Order of two Bloch levels at k = (1/2, 1/2, 0) in a body-centred tetragonal lattice with space group I4/mmm

A particle in the infinite continuum has H = −∇² + V, with

V = −1.5 C₁
C₁ = cos x cos z + cos y cos z

The coordinates are the phases bᵢ·r of the conventional cell's reciprocal basis, so ∇² = ∂x² + ∂y² + 0.75∂z², with energies in units of ħ²b₁²/2m. Reciprocal vectors G = (h, j, l) have integer entries with h + j + l even, and |G|² = h² + j² + 0.75l².

At Bloch vector k = (1/2, 1/2, 0), sector A is even under (x, y, z) → (y, x, z), and odd under (−y, −x, z) and (−y, −x, −z). Sector B is even under (−y, −x, z), (−x, −y, z) and (−x, −y, −z). Bound their lowest levels, E_A and E_B, and Δ = E_B − E_A.

Bounds are rounded outwards (lower ones down, upper ones up). Percentages, and bounds on Δ for this V, come from the printed numbers.

Term by term, V ≥ v = −(1.5×2) = −3.

Sector A has symmetrized waves of kinetic energy 0.5, 2.5, 3.25, …, of which nine are needed.

function | kinetic energy t | mean square
f₁ = sin(x/2 + y/2) | 0.5 | 1/2
f₂ = sin(3x/2 − y/2) − sin(x/2 − 3y/2) | 2.5 | 1
f₃ = sin(3x/2 + y/2) cos z + sin(x/2 + 3y/2) cos z | 3.25 | 1/2
f₄ = sin(x/2 + y/2) cos 2z | 3.5 | 1/4
f₅ = sin(3x/2 + 3y/2) | 4.5 | 1/2
f₆ = sin(3x/2 − y/2) cos 2z − sin(x/2 − 3y/2) cos 2z | 5.5 | 1/2
f₇ = sin(5x/2 + y/2) + sin(x/2 + 5y/2) | 6.5 | 1
f₈ = sin(3x/2 + 3y/2) cos 2z | 7.5 | 1/4
f₉ = sin(5x/2 + y/2) cos 2z + sin(x/2 + 5y/2) cos 2z | 9.5 | 1/2

C₁f₁ = (1/2) f₃
Vf₁ = −0.75 f₃
C₁f₃ = (1/2) f₁ + (1/4) f₂ + (1/2) f₄ + (1/2) f₅ + (1/4) f₆ + (1/4) f₇ + (1/2) f₈ + (1/4) f₉
Vf₃ = −0.75 f₁ − 0.375 f₂ − 0.75 f₄ − 0.75 f₅ − 0.375 f₆ − 0.375 f₇ − 0.75 f₈ − 0.375 f₉

So f₁ has energy θ = 0.5, and squared couplings (after normalization) w₃ = 0.75² = 0.5625. Orthogonal to f₁ and f₃, H ≥ t + v ≥ 2.5 − 3 = −0.5. So E = −0.61 is a lower bound if the Schur complement of H − E on f₁ and f₃ is nonnegative. Each other function lowers that by at most the product of its couplings over t + v − E, which leaves 1/2 × [[a, b], [b, c]], with
a = 1.11
c = 3.86 − 0.28125/0.11 − 0.28125/1.11 − 0.5625/2.11 − 0.140625/3.11 − 0.28125/4.11 − 0.28125/5.11 − 0.140625/7.11 ≥ 0.594
b = −0.75
As a > 0 and ac ≥ b², E_A ≥ −0.61. From above, f₁ + u f₃ has energy (0.5 − 1.5 u + 3.25 u²)/(1 + u²), and u = 0.25 gives E_A ≤ 0.31.

Sector B starts at t = 0.5, 1.25, 2.5, …, of which six are needed.

function | t | mean square
g₁ = cos(x/2 + y/2) | 0.5 | 1/2
g₂ = cos(x/2 − y/2) cos z | 1.25 | 1/4
g₃ = cos(3x/2 − y/2) + cos(x/2 − 3y/2) | 2.5 | 1
g₄ = cos(3x/2 + y/2) cos z + cos(x/2 + 3y/2) cos z | 3.25 | 1/2
g₅ = cos(x/2 + y/2) cos 2z | 3.5 | 1/4
g₆ = cos(3x/2 − y/2) cos 2z + cos(x/2 − 3y/2) cos 2z | 5.5 | 1/2

C₁g₁ = g₂ + (1/2) g₄
Vg₁ = −1.5 g₂ − 0.75 g₄
C₁g₂ = (1/2) g₁ + (1/4) g₃ + (1/2) g₅ + (1/4) g₆
Vg₂ = −0.75 g₁ − 0.375 g₃ − 0.75 g₅ − 0.375 g₆

Here θ = 0.5, and w₂ = 1.5²/2 = 1.125 and w₄ = 0.75² = 0.5625. Keeping g₁ and g₂, with E = −1.1 below 2.5 − 3:
a = 1.6 − 0.5625/1.35 ≥ 1.183
c = 1.175 − 0.28125/0.6 − 0.28125/1.6 − 0.140625/3.6 ≥ 0.491
b = −0.75
As a > 0 and ac ≥ b², E_B ≥ −1.1. From above, g₁ + u g₂ has energy (0.5 − 1.5 u + 0.625 u²)/(1 + 0.5 u²), and u = 1 gives E_B ≤ −0.25.

So far −1.41 ≤ Δ ≤ 0.36, which leaves the order open. Now let P project on a sector's n functions of least kinetic energy, listed above or not. Ritz's upper bound ignores the rest. Schur's lower bound keeps the couplings to them, but lowers V to −3 among them. Aronszajn's lowers W = V + 3 ≥ 0 to WP(PWP)⁻¹PW, and also bounds the second level, which Temple's inequality needs.

sector | n | Ritz (upper) | Schur | Aronszajn | Temple | (upper − best lower)/splitting | time
A | 1 | 0.50 | −0.51 | −0.51 | no bound | 121% | 5 ms
A | 3 | 0.301 | 0.140 | 0.204 | −0.126 | 12% | 5 ms
A | 7 | 0.2796 | 0.2707 | 0.2712 | 0.2567 | 1.0% | 5 ms
A | 17 | 0.273812 | 0.273729 | 0.273732 | 0.273328 | 0.0096% | 6 ms
A | 38 | 0.27374494 | 0.27374486 | 0.27374486 | 0.27374408 | 9.6×10⁻⁶% | 8 ms
B | 1 | 0.50 | −2.21 | −1.86 | no bound | 282% | 5 ms
B | 3 | −0.32 | −0.92 | −0.78 | −1.73 | 55% | 5 ms
B | 7 | −0.525 | −0.591 | −0.582 | −0.638 | 6.8% | 5 ms
B | 16 | −0.56239 | −0.56281 | −0.56279 | −0.56442 | 0.048% | 6 ms
B | 38 | −0.56272918 | −0.56272991 | −0.56272989 | −0.56273604 | 8.5×10⁻⁵% | 8 ms

Hence −0.83647483 ≤ Δ ≤ −0.83647404, and B is lower. Among all the levels at this k (uncertified), E_A is band 2 and E_B is band 1.

First-order perturbation theory gives Δ = 0, missing the splitting. Second order gives 0.5 − 0.5625/2.75 ≈ 0.2955 for A, which is provably too high, by about 2.6% of |Δ|. For B it gives 0.5 − 1.125/0.75 − 0.5625/2.75 ≈ −1.2045, which is provably too low, by about 77% of |Δ|.

With λV in place of V, the two unrounded second-order sums predict Δ ≈ −1.5 λ².

λ | predicted | certified Δ
−1 | −1.50 | [−0.837, −0.836]
0.25 | −0.0938 | [−0.0866, −0.0865]
0.5 | −0.375 | [−0.294, −0.293]
1 | −1.50 | [−0.837, −0.836]
2 | −6.00 | [−1.84, −1.83]
4 | −24.0 | [−3.00, −2.99]